The hyperfine ground state of an organic triplet with 7 nuclei

A spin 1, S₁, has H = Σ A S₁·I (model values, MHz) with 1 × ¹H (I = 1/2, A = 60), 2 × ¹H (I = 1/2, A = 50) and 4 × ¹H (I = 1/2, A = 3). Bound the lowest energy E₀.

Bounds are rounded outwards (lower ones down, upper ones up), term by term in the sums for δ. Errors come from the printed bounds.

E₀ is at least the sum of the minima of H's parts, and for spins a ≤ b a dot product lies between −a(b+1) and ab. Nucleus by nucleus, E₀ ≥ −60×(1/2)×(1 + 1) − 2×50×(1/2)×(1 + 1) − 4×3×(1/2)×(1 + 1) = −172.

Call the groups' total spins S₂ to S₄. A star of bonds has no sign problem, so by Perron–Frobenius the ground state has each at its largest size, K = 1/2 for S₂, 2×1/2 = 1 for S₃ and 4×1/2 = 2 for S₄. Lieb–Mattis gives its total spin, S = |1/2 + 1 + 2 − 1| = 5/2. The collinear state gives E₀ ≤ −1×(60×1/2 + 50×1 + 3×2) = −86, and group by group E₀ ≥ −60×(1/2)×(1 + 1) − 50×1×(1 + 1) − 3×1×(2 + 1) = −169.

Slice the couplings into nested layers, each with one coupling to a sum of spins S(…):
  10 S₁·S₂ ≥ −10×(1/2)×(1 + 1) = −10
  47 S₁·S(2,3) ≥ −47×1×(3/2 + 1) = −117.5
  3 S₁·S(2,3,4) ≥ −3×1×(7/2 + 1) = −13.5
So E₀ ≥ −141.

Split S₁ into 2 spins 1/2, and minimize each alone. For spin 1/2 and A > 0 the ground state has every group up and the central spin down, mixed with single flip-flops. Its energy is −ΣAK/2 − δ, where the secular equation reads δ = Σ A²K/(2ΣAK + 2δ − A). Here 2ΣAK = 172 and A²K = 60²×1/2 = 1800, 50²×1 = 2500, 3²×2 = 18. The right side falls with δ, so upper and lower bounds alternate, starting from half the largest A:
  δ ≤ 30 gives δ ≥ 1800/172 + 2500/182 + 18/229 ≥ 10.46 + 13.73 + 0.07 = 24.26
  δ ≥ 24.26 gives δ ≤ 1800/160.52 + 2500/170.52 + 18/217.52 ≤ 11.22 + 14.67 + 0.09 = 25.98
  δ ≤ 25.98 gives δ ≥ 1800/163.96 + 2500/173.96 + 18/220.96 ≥ 10.978 + 14.371 + 0.081 = 25.43
  δ ≥ 25.43 gives δ ≤ 1800/162.86 + 2500/172.86 + 18/219.86 ≤ 11.053 + 14.463 + 0.082 = 25.598
So E₀ ≥ −2×(172/4 + 25.598) = −137.196.

From above, couple spins of sizes a and b to c (a ⊗ b → c), step by step. In a coupled state Sᵢ acts as gᵢS(X) (projection theorem), with g = 1 at first. Joining X to Y adds the energy G times the product S(X)·S(Y), where G = Σ A gᵢgⱼ over the bonds between them:
  Align S(2,3) to 3/2: g = 1/3 for spin 1/2 and 2/3 for spin 1.
  S₁ with S(2,3), 1 ⊗ 3/2 → 1/2: product (0.75 − 2 − 3.75)/2 = −2.5, G = 60×(1/3) + 50×(2/3) = 160/3, energy −400/3; g scales by (2 − 2.5)/0.75 = −2/3 and 5/3.
  S(1,2,3) with S₄, 1/2 ⊗ 2 → 5/2: product (8.75 − 0.75 − 6)/2 = 1, G = 3×(−2/3) = −2, energy −2.
So E₀ ≤ −400/3 − 2 = −406/3, with S = 5/2.

Diagonalizing 9 states certifies −136.01 ≤ E₀ ≤ −136.00 MHz. Measured from the upper end, and relative to the 50 that it gains below the collinear state, the errors are 72% for nuclei, 66% for groups, 10% for layers, 2.4% for δ and 1.3% for the coupled state. At total Sᶻ = 5/2, ⟨Sᶻ⟩ ≈ −0.409 for S₁, 0.273 for S₂, 0.638 for S₃ and 1.998 for S₄.